Two qubits with YY coupling, and one mode with transverse coupling

With Pauli matrices X, Y, Z and an untruncated oscillator a, in units of a's quantum,
H = Z₁ + Z₂ + 0.25Y₁Y₂ + a†a + 0.6(X₁ − X₂)(a + a†).
Bound the ground energy E from below, by sums of squares and by constraints on the ground state's moments.

Bounds are rounded outwards (lower ones down, upper ones up). Gaps and percentages come from the printed numbers, unless stated otherwise.

H is real and commutes with Z₁Z₂(−1)^(a†a) and the relabelling (2 → 1, 1 → 2, a → −a). A Ritz state with up to 12 quanta gives E ≤ −2.36658768, which is S ≈ 0.351 below the uncoupled level at −2.016. Dropping the square A†A with A = 0.6(X₁ − X₂) + a leaves −0.72 + Z₁ + Z₂ + 0.72X₁X₂ + 0.25Y₁Y₂, so E ≥ −2.7745, a gap of 1.2 S.

Any other squares A†A may be dropped too, if what remains acts on the qubits alone. Letting A combine a, a† and qubit operators of the same symmetry gives −2.3994, closing 92% of that gap. Further terms in A, the best pair first, with the runners-up in brackets:
X₁X₂a and X₁X₂a†: −2.3705, 99% closed (in their place, the pair with Z₁Z₂a would reach about −2.3800 and that with Y₁Y₂a −2.3854).
Y₁Y₂a and Y₁Y₂a†: −2.36719, 99.9% closed (in their place, the pair with Z₁Z₂a would reach about −2.36719 and that with (Z₁a + Z₂a) −2.37050).

Pruned and rounded, such a certificate is H = R + Σ Qᵢⱼvᵢ†vⱼ, with Q positive semidefinite and given by its lower triangle:
v = (X₁ − X₂, i(Y₁ − Y₂), X₁Z₂ − Z₁X₂, i(Y₁Z₂ − Z₁Y₂), a, a†, X₁X₂a, X₁X₂a†),
Q = [0.427; −0.19, 0.171; 0.19, −0.051, 0.171; −0.091, 0.06, −0.06, 0.035; 0.256, −0.103, 0.034, −0.02, 0.396; 0.044, −0.103, −0.034, −0.02, 0, 0.104; −0.256, 0.034, −0.103, 0.02, −0.077, 0, 0.396; −0.044, −0.034, −0.103, 0.02, 0, 0.077, 0, 0.104].
Expanding reproduces H's terms with oscillators, here up to adjoints and relabelling:
X₁a: 0.256 + 0.044 + 0.256 + 0.044 = 0.6
a†a: 0.396 + 0.104 + 0.396 + 0.104 = 1
iY₁a: 0.103 − 0.103 + 0.103 − 0.103 = 0
X₁Z₂a: 0.034 − 0.034 + 0.034 − 0.034 = 0
iY₁Z₂a: 0.02 − 0.02 + 0.02 − 0.02 = 0
X₁X₂a†a: −2·0.077 + 2·0.077 = 0
What remains is R = −1.816 + 0.566X₁X₂ + 0.57Y₁Y₂ − 0.568Z₁Z₂, whose lowest eigenvalue gives E ≥ −2.388. This short version closes 95% of the first gap.

Allowing every A that is linear in the oscillator is the same as minimizing ⟨H⟩ over moments of degree 2 with all ⟨A†A⟩ ≥ 0, and gives −2.36719. An eigenstate also has ⟨[H, O]⟩ = 0, which that optimum violates. For example, with shares from unrounded bounds:
[H, X₁a] = −0.6 + 0.6X₁X₂ − X₁a + 2iY₁a − 0.5iZ₁Y₂a has the mean 0.0035. Imposed alone, it closes 2.0% of what is left.
[H, iY₁Z₂a] = −0.6(Y₁Y₂ + Z₁Z₂) − 0.5X₂a + 2X₁Z₂a − iY₁Z₂a − 1.2(Y₁Y₂a² + Y₁Y₂a†a + Z₁Z₂a² + Z₁Z₂a†a) has the mean 0.0035. Imposed alone, it closes under 1% of what is left.
[H, X₁X₂a²] = 1.2(X₁a − X₂a) − 2X₁X₂a² + 2i(X₁Y₂a² + Y₁X₂a²) has the mean −3.8e-4. Imposed alone, it closes under 1% of what is left.
A ground state has ⟨O†[H, O]⟩ ≥ 0 as well, since O cannot lower its energy. One case limits the fourth moment:
O = a²: ⟨1.2(X₁a†²a − X₂a†²a) + 2a†²a²⟩ ≤ 0.

In the table O runs over the products whose commutator fits the degree, and ⟨Oᵢ†[H, Oⱼ]⟩ is a positive matrix.
constraints | moments | lower bound | gap/S | time
degree 2: squares | 19 | −2.36719 | 0.0017 | 10 ms
and [H, O] | 19 | −2.36685 | 7.5e-4 | 10 ms
and O†[H, O] | 19 | −2.36685 | 7.5e-4 | 40 ms
degree 4: squares alone | 44 | −2.36719 | 0.0017 | 30 ms
and O†[H, O] for O = a² | 44 | −2.366657 | 2.0e-4 | 30 ms
and [H, O] | 44 | −2.366609 | 6.1e-5 | 30 ms
and O†[H, O] | 44 | −2.36658785* | 4.8e-7 | 0.1 s
*Proved, but the solver was too inaccurate to tell whether these constraints give more.
Squares of degree 4 alone gain nothing, as their quartic terms cannot cancel. The solver's residuals are bounded with the ground state's ‖aᵏψ‖ ≤ 1.2ᵏ, which follows from taking those powers for O. Maximizing ⟨H⟩ under the last row's constraints gives E ≤ −2.3665874 with no trial state.

With ⟨H⟩ held below the Ritz bound, the sixth row encloses these moments of the equal mixture of ground states:
moment | first row's optimum (uncertified) | proved
⟨Z₁⟩ | −0.814 | [−0.8148, −0.8145]
⟨Y₁Y₂⟩ | −0.069 | [−0.0684, −0.0681]
⟨X₁a⟩ | −0.464 | [−0.4624, −0.4617]
⟨a²⟩ | 0.557 | [0.5540, 0.5548]
⟨a†a⟩ | 0.391 | [0.3881, 0.3892]